Three spinless fermions in a tilted box with a barrier, in one dimension

Three spinless fermions (ħ = m = 1) move in the continuum between hard walls at x = ±4, in the potential v(x) = 0.05x + χ[0.5, 1.5], where χ is 1 on its interval and 0 elsewhere. They have the Rydberg-dressed repulsion w(r) = 0.5/[1 + (r/2)⁶]. E is the lowest level, and E′ the second level.

Bounds, including those on one-particle levels, are rounded outwards (lower ones down, upper ones up). Tabulated gaps come from the printed numbers.

The lowest one-particle levels are:
orbital | free wavenumber | energy to first order in v | certified at least
1 | (1/8)π | 0.077 + 0.211 | 0.105
2 | (1/4)π | 0.308 + 0.125 | 0.518
3 | (3/8)π | 0.694 + 0.056 | 0.721
4 | (1/2)π | 1.234 + 0.205 | 1.450
5 | (5/8)π | 1.928 + 0.083 | 2.049
Dropping w gives E ≥ 0.105 + 0.518 + 0.721 = 1.344.

A preliminary trial state gives E ≤ 1.74. Bazley's inequality w ≥ P[P(w + c)⁻¹P]⁻¹P − c holds for any projection P and shift c > 0. If P keeps the orbital products with energy under the cutoff 1.74 + 3c, all others stay at or above 1.74, and a finite matrix gives the bound. Projected singly, the pairs in the orbitals (1,2,3), even or odd under exchange, would trade means for harmonic means:
pair | number | ⟨w⟩ | 1/⟨1/(w + 0.15)⟩ − 0.15
(1,2) odd | 1 | 0.161 − 0.047 ≈ 0.114 | 0.058
(1,3) odd | 1 | 0.253 − 0.060 ≈ 0.193 | 0.108
(2,3) odd | 1 | 0.230 − 0.124 ≈ 0.106 | 0.052
First order is about 1.344 + 0.114 + 0.193 + 0.106 ≈ 1.757. The cutoff 2.19 keeps two states and gives 1.629. The best trial state's main configurations in the first eight orbitals have these uncertified weights.
orbitals | energy | in that matrix's lowest state | in the best trial state
(1,2,3) | 0.105 + 0.518 + 0.721 = 1.344 | 0.9991 | 0.9815
(1,3,4) | 0.105 + 0.721 + 1.450 = 2.276 | left out | 0.0100
(2,3,4) | 0.518 + 0.721 + 1.450 = 2.689 | left out | 0.0040
(1,2,5) | 0.105 + 0.518 + 2.049 = 2.672 | left out | 0.0018
(2,3,5) | 0.518 + 0.721 + 2.049 = 3.288 | left out | 0.0010
(1,3,5) | 0.105 + 0.721 + 2.049 = 2.875 | left out | 0.0004
(3,4,5) | 0.721 + 1.450 + 2.049 = 4.220 | left out | 0.0003
all others | – | 0.0009 | 0.0010

Rayleigh–Ritz gives upper bounds, and gaps are relative to w's effect, 0.389.
c | cutoff | states | lower | upper | gap | time
0.15 | 2.19 | 2 | 1.62 | 1.76 | 36% | 0.095 s
0.5 | 3.24 | 6 | 1.717 | 1.738 | 5.4% | 90 ms
1 | 4.74 | 15 | 1.7313 | 1.7339 | 0.67% | 90 ms
2 | 7.74 | 44 | 1.73264 | 1.73326 | 0.16% | 0.11 s
5 | 16.74 | 180 | 1.733079 | 1.733106 | 0.0069% | 0.15 s
10 | 31.74 | 540 | 1.733086 | 1.733103 | 0.0044% | 0.40 s
So 1.733086 ≤ E ≤ 1.733103. Even without w, the enclosures of the orbital energies would leave a gap of 1.8×10⁻⁵. The trial state has ⟨Σw⟩ ≈ 0.365 and largest natural occupations 1.000, 0.999, 0.999, 0.001.

The same method encloses the other states.
state | bound without w | main orbitals and weight | lower | upper | minus E
second level | 2.073 | (1,2,4), 89% | 2.568593 | 2.568619 | [0.835490, 0.835533]
third level | 2.276 | (1,3,4), 84% | 2.900050 | 2.900074 | [1.166947, 1.166988]

Other repulsions give:
w | E | E′ − E
0.05/[1 + (r/2)⁶] | [1.38663, 1.38666] | [0.74290, 0.74297]
0.125/[1 + (r/2)⁶] | [1.44711, 1.44714] | [0.76177, 0.76184]
0.25/[1 + (r/2)⁶] | [1.54534, 1.54537] | [0.78917, 0.78923]
0.75/[1 + (r/2)⁶] | [1.91039, 1.91041] | [0.87665, 0.87670]